Diffusion coefficient of an exclusion process with neighbour-dependent hopping

Each site of an infinite chain is empty (0) or holds a particle (1). Strings of adjacent sites change at these rates:
0100 ⇌ 0010: 2 both ways
1100 ⇌ 1010: 4 both ways
1101 ⇌ 1011: 1 both ways
In equilibrium the sites are independent, and 0, 1 have probabilities 2/3, 1/3. Particles are conserved, so there is no gap: if nothing else is conserved, hydrodynamics predicts that a wave of small wave number k relaxes at the rate Dk². Bound the Green–Kubo coefficient D.

Bounds are rounded outwards (lower ones down, upper ones up). Percentages come from the printed bounds, and the one after “at least” is rounded down.

The density is 1/3, and the particle number's variance per site is χ = 2/9. By the Varadhan–Spohn formula, Dχ is the infimum of ΣPc(d + δG)². The sum is over the forward moves, of probability P, rate c and particle displacement d, and δG is the change in any weighted count G of local patterns. G = 0 gives Dχ ≤ (8/81)(2) + (4/81)(4) + (2/81) = 34/81, so D ≤ 17/9.

Upper bounds. Let N count a pattern, with * for any site. Scaling one count optimally removes b²/A, where b = ΣPc·d·δG and A = ΣPc·δG². For G = N(11), the flux Pc splits by (d, δG) as (1, −1): 16/81, (1, 0): 2/9. The best distinct gains from a pattern of up to 4 sites that contains no 0, alone or less its mirror image:
G | b | A | D ≤
N(11) | −16/81 | 16/81 | 1.000
N(1*1) | 16/81 | 280/729 | 1.432
N(111) | −16/243 | 56/729 | 1.635
N(11*1) | 8/729 | 176/2187 | 1.883
N(1111) | −16/729 | 176/6561 | 1.809
N(1*11) − N(11*1) | −16/729 | 1232/6561 | 1.878
Together, N(11) and N(1*11) − N(11*1) have A = [[1296,576], [576,1232]]/6561 and b = (−16/81, −16/729). The weights −A⁻¹b = (73/61, −27/61) remove b·A⁻¹b, and give D ≤ 0.8689.

Lower bounds. Take other reversible rates a, of either sign, on the same moves, such that forward minus backward rates in a window equal h(window less its last site) − h(window less its first). Then ΣPa·δG = 0 for every G, and Cauchy–Schwarz gives Dχ ≥ (ΣPad)²/Σ(Pa²/c).
With each rule padded to 4 sites, take a = 1 for 0100→0010, −1 for 1101→1011, and otherwise 0. Then h = [*1*] − [*11] + [1*1] − [11*], where brackets test a pattern. So Dχ ≥ (2/27)²/(2/27), and D ≥ 1/3.

Optimizing over all patterns, or all such rates, within a window:
sites | independent choices of a | D ≥ | D ≤ | seconds
2 | – | – | 1.000 | <0.01
3 | – | – | 1.000 | <0.01
4 | 1 | 0.3333 | 0.8187 | <0.01
5 | – | – | 0.7871 | 0.01
6 | 1 | 0.3333 | 0.7208 | 0.03
7 | – | – | 0.6969 | 0.2
8 | 3 | 0.4070 | 0.6676 | 0.7
10 | 11 | 0.4240 | – | 1

So 0.4240 ≤ D ≤ 0.6676, a width of 36% of the upper bound. The uncorrelated estimate G = 0 is too high by at least 182%. With the same rates at other densities (a on 8 sites, G on 7):
density | bound from G = 0 | D ≥ | D ≤
1/19 | 1.998 | 1.784 | 1.787
1/7 | 1.980 | 1.377 | 1.412
3/5 | 1.640 | 0.1083 | 0.3433
9/11 | 1.331 | 0.6135 | 0.6345